The transverse-field Ising model on a triangle of triangles, at Γ = 4

With Pauli matrices on 9 sites, H = C − Γ Σ Xᵢ and C = Σ J ZᵢZⱼ over 12 bonds:
J = −1 on 1–2, 1–3, 1–9, 2–3, 3–4, 4–5, 4–6, 5–6, 6–7, 7–8, 7–9, 8–9
Bound the lowest energy E₀.

Bounds are rounded outwards (lower ones down, upper ones up), and the values g(b) are rounded down before they are summed. Errors come from the printed bounds.

C is least, −12, in 2 configurations, such as all up. So −12 − 9×4 = −48 ≤ E₀ ≤ −36, the energy with every X = 1. Give each site half of its bonds' energy, of size at most ½Σ|J|. Xᵢ anticommutes with that, so E₀ ≥ −3×√(4² + 1²) − 6×√(4² + 1.5²) ≥ −38.002.

No off-diagonal element is positive, so E₀ ≥ min Hψ/ψ over configurations, for any ψ > 0 (Barta). Take ψ = r^(C/2) with r = 0.877. If flipping site i raises C by 2bᵢ, then Hψ/ψ = Σ g(bᵢ) with g(b) = −b/2 − 4×0.877ᵇ, which is at least −4.199 at b = 3, −4.077 at 2, −4.008 at 1, −4 at 0, −4.062 at −1, −4.201 at −2, −4.431 at −3. The worst configuration at each value of C:
C | configurations | down spins of the worst | Hψ/ψ
−12 | 2 | {} | 6g(3) + 3g(2) ≥ −37.425
−8 | 12 | {2} | 4g(3) + 2g(2) + 2g(1) + g(−2) ≥ −37.167
−6 | 36 | {1} | 3g(3) + 2g(2) + 2g(1) + g(0) + g(−3) ≥ −37.198
−4 | 48 | {2,5} | 2g(3) + g(2) + 4g(1) + 2g(−2) ≥ −36.909
−2 | 84 | {2,4} | 2g(3) + g(2) + 2g(1) + g(0) + g(−1) + g(−2) + g(−3) ≥ −37.185
0 | 116 | {1,4} | g(3) + g(2) + 2g(1) + 2g(0) + g(−1) + 2g(−3) ≥ −37.216
2 | 108 | {3,4,5,7} | 3g(1) + 3g(0) + g(−1) + 2g(−3) ≥ −36.948
4 | 78 | {2,4,7} | 2g(1) + 2g(0) + 2g(−1) + g(−2) + 2g(−3) ≥ −37.203
6 | 28 | {1,4,7} | 3g(0) + 3g(−1) + 3g(−3) ≥ −37.479
So Barta's bound is E₀ ≥ −37.479.

The eigenvector certifies −36.82838 ≤ E₀ ≤ −36.82837. It has mean X ≈ 0.97, and weight ≈ 0.019 on the 2 minima of C. Optimized Barta and Rayleigh bounds, with sizes counted after symmetry, and errors from that upper end relative to the 0.82837 that it gains below −36:
  log ψ ∝ C (1 parameter): −37.446 (75%) and −36.8236 (0.58%)
  a weight per bond (3 parameters): −37.260 (52%) and −36.8239 (0.54%)
  + ZᵢZⱼ at distance 2 (5 parameters): −36.960 (16%) and −36.82818 (0.023%)
  + all ZᵢZⱼ (8 parameters): −36.870 (5.0%) and −36.82835 (<0.01%)
  + any function of each bᵢ (9 parameters): −36.8380 (1.2%) and −36.82837 (<0.01%)
Minimizing ⟨H⟩ subject only to ⟨O†O⟩ ≥ 0 needs no enumeration. It gives −36.843 (1.8%; 26 moments) with O spanned by 1 and single Paulis, −36.843 (1.8%; 51 moments) with bond ZZ too and −36.82841 (<0.01%; 286 moments, 0.3 s) with all bond strings.

The two simple lower bounds at other fields, each retuned:
Γ | anticommutation ≥ | r | Barta ≥ | E₀ ≤
0.25 | −12.22 | 0.37 | −12.18 | −12.10
1 | −15.06 | 0.618 | −14.57 | −13.79
3 | −29.62 | 0.839 | −28.97 | −28.14
10 | −90.83 | 0.9501 | −90.56 | −90.31